The ³W terms of g¹⁰ with Coulomb repulsion on a sphere: a test of Hund's first rule by pair counting

Ten electrons occupy the 18 states of one l = 4 shell, without spin–orbit coupling. With n_λ the number of pairs of orbital angular momentum λ,
H = 100 n₀ + 17 n₁ + 20 n₂ − 7 n₃ − n₄ − 17 n₅ − 6 n₆ − 18 n₇ + 20 n₈,
scaled and rounded from Coulomb repulsion on a sphere's surface, less its monopole part. Bound E, the lowest of the three ³W terms, and compare it with the term that Hund's rules pick.

Bounds are rounded outwards (lower ones down, upper ones up), the certificate's collected terms down, and the distance to Hund's term up. Gaps and percentages come from the printed numbers.

Hund's term ⁹G occurs once and contains the determinant with m = 4, …, −4 up and m = 4 down. That has n₀ = 1/9, n₁ = 10/3, n₂ = 5/9, n₃ = 70/9, n₄ = 1, n₅ = 110/9, n₆ = 13/9, n₇ = 50/3 and n₈ = 17/9, so E(⁹G) ≈ −455.22.

Minimizing ⟨H⟩ over mean n_λ ≥ 0, under conditions that every state obeys, bounds E from below. Of the 45 pairs, spin 1 makes Y = n₁ + n₃ + n₅ + n₇ = S(S + 1)/2 + 3·10·8/8 = 31 triplets. L = 17 fixes X = 2 n₁ + 6 n₂ + 12 n₃ + 20 n₄ + 30 n₅ + 42 n₆ + 56 n₇ + 72 n₈ at 306 + 10·8·20 = 1906. So E ≥ −626.0, at n₅ = 209/13, n₆ = 14 and n₇ = 194/13. The squares of the charge and spin multipoles of rank k ≤ 8 can't be negative: G_k = 10 + 2 Σ R_k n_λ ≥ 0 and G′_k = 30 + 2 (Σ_(λ odd) − 3 Σ_(λ even)) R_k n_λ ≥ 0, with the 6j symbol R_k = 9(−1)^λ{4 4 λ; 4 4 k}. The eight holes form pairs too. In a channel of w = 2λ + 1 (singlet) or 3(2λ + 1) (triplet) states, reordering the operators counts h_λ = n_λ + w(1 − 2·10/18) ≥ 0 of them, so n₀ ≥ 1/9, n₁ ≥ 1, n₂ ≥ 5/9, n₃ ≥ 7/3, n₄ ≥ 1, n₅ ≥ 11/3, n₆ ≥ 13/9, n₇ ≥ 5 and n₈ ≥ 17/9. With v particles unpaired (the seniority), the quasi-spin Casimir gives n₀ = (10 − v)(10 − v)/36. The levels divide into 1 with v = 6 and 2 with v = 8, so n₀ ≤ 4/9.

Each step imposes the violated condition that raises the bound most. Only the closest runners-up are named, and bounds come from the unrounded minima.
1. G₂ = 10 + (1540 n₀ + 1309 n₁ + 883 n₂ + 334 n₃ − 230 n₄ − 665 n₅ − 791 n₆ − 392 n₇ + 784 n₈)/770 is −25.9 there. Imposing G₂ ≥ 0 gives E ≥ −438.2, at n₃ ≈ 6.20, n₄ ≈ 10.87, n₇ ≈ 24.80 and n₈ ≈ 3.13. In its place, n₈ ≥ 17/9 would give −574.7, n₁ ≥ 1 would give −593.0 and n₃ ≥ 7/3 would give −604.3.
2. G₄ = 10 + (2002 n₀ + 1001 n₁ − 299 n₂ − 949 n₃ − 467 n₄ + 581 n₅ + 721 n₆ − 784 n₇ + 196 n₈)/1001 is −19.8 there. Imposing G₄ ≥ 0 gives E ≥ −366.3, at n₁ ≈ 3.77, n₃ ≈ 6.72, n₆ ≈ 11.31, n₇ ≈ 20.52 and n₈ ≈ 2.69. In its place, n₅ ≥ 11/3 would give −411.6, G′₃ (which was −28) would give −417.4 and n₀ ≥ 1/9 would give −430.4.
3. Imposing n₀ ≥ 1/9 gives E ≥ −359.4, at n₀ = 1/9, n₁ ≈ 3.67, n₃ = 502/75, n₆ ≈ 11.24, n₇ ≈ 20.64 and n₈ ≈ 2.64. In its place, G₃ (which was −15) would give −360.5.
4. G₃ = 10 − (770 n₀ + 539 n₁ + 167 n₂ − 191 n₃ − 365 n₄ − 245 n₅ + 119 n₆ + 392 n₇ − 196 n₈)/385 is −15.2 there. Imposing G₃ ≥ 0 gives E ≥ −353.5, at n₀ = 1/9, n₁ ≈ 0.887, n₃ ≈ 9.05, n₅ ≈ 5.00, n₆ ≈ 8.46, n₇ ≈ 16.06 and n₈ ≈ 5.43. In its place, n₅ ≥ 11/3 would give −355.1.
5. Imposing n₂ ≥ 5/9 gives E ≥ −352.0, at n₀ = 1/9, n₁ ≈ 0.712, n₂ = 5/9, n₃ ≈ 8.46, n₅ ≈ 5.55, n₆ ≈ 7.94, n₇ ≈ 16.27 and n₈ ≈ 5.40. In its place, G′₄ (which was −9.5) would give −352.2.
6. G′₄ = 30 − (6006 n₀ − 1001 n₁ − 897 n₂ + 949 n₃ − 1401 n₄ − 581 n₅ + 2163 n₆ + 784 n₇ + 588 n₈)/1001 is −7.3 there. Imposing G′₄ ≥ 0 gives E ≥ −351.0, at n₀ = 1/9, n₁ ≈ 1.15, n₂ = 5/9, n₃ ≈ 6.70, n₄ ≈ 1.60, n₅ ≈ 6.11, n₆ ≈ 6.47, n₇ ≈ 17.03 and n₈ ≈ 5.26. In its place, n₁ ≥ 1 would give −351.3.
Now all 25 hold. For a certificate, subtract the conditions with rounded multipliers, collect terms, and give all 45 pairs the lowest coefficient:
H ≥ H − 13.13 G₂ − 4.116 G₄ − 63.22 h₀ − 0.3373 G₃ − 2.245 h₂ − 0.1374 G′₄ + 12.94 (Y − 31) − 0.02702 (X − 1906)
≥ −521.324 + 3.787 n₀ + 3.783 n₁ + 3.788 n₂ + 3.785 n₃ + 3.789 n₄ + 3.785 n₅ + 3.789 n₆ + 3.786 n₇ + 3.788 n₈
≥ −521.324 + 45·3.783 ≥ −351.1. The unrounded certificate, which isn't printed, proves the stronger −351.0.

The best ³W vector in 5 determinants, with n_λ ≈ 0.13, 1.59, 0.87, 4.71, 2.28, 8.82, 4.34, 15.89, 6.37, gives E ≤ −311.8. Its excess of 39.3 over −351.1 comes from the certificate's terms (multiplier times value in the unrounded state), led by 13.13·1.65 for G₂ (55%), 4.116·3.11 for G₄ (33%), 63.22·0.0233 for h₀ (4%), 0.1374·9.84 for G′₄ (3%) and 0.3373·2.96 for G₃ (3%). The linear program (6 ms) leaves a gap of 27% of 143.5, that vector's distance to ⁹G. For O cubic in the fermion operators, O†O + OO† ≥ 0 has no three-body part. These T1 and T2 conditions (0.1 s) raise the bound to −322.6 (gap 7.5%).
So 132.6 ≤ E − E(⁹G) ≤ 143.5, with the lower bound from the run with T1 and T2, whose own certificate isn't printed. The ³W terms obey Hund's first rule, as is proved from step 1 on.

Lower and upper bounds on the lowest term of each of these types, measured from ⁹G:
term | how many | linear program | + T1, T2 | at most
³O | 29 | 99.5 | 124.3 | 146.3
³Q | 20 | 100.2 | 125.3 | 148.8
³R | 17 | 100.9 | 126.3 | 148.1
³T | 10 | 101.6 | 127.6 | 143.1
³U | 8 | 102.5 | 129.0 | 145.8
³V | 4 | 103.3 | 130.7 | 154.7
³W | 3 | 104.2 | 132.6 | 143.5
³X | 1 | 105.3 | 134.6 | 147.0
³Y | 1 | 106.7 | 137.2 | 143.6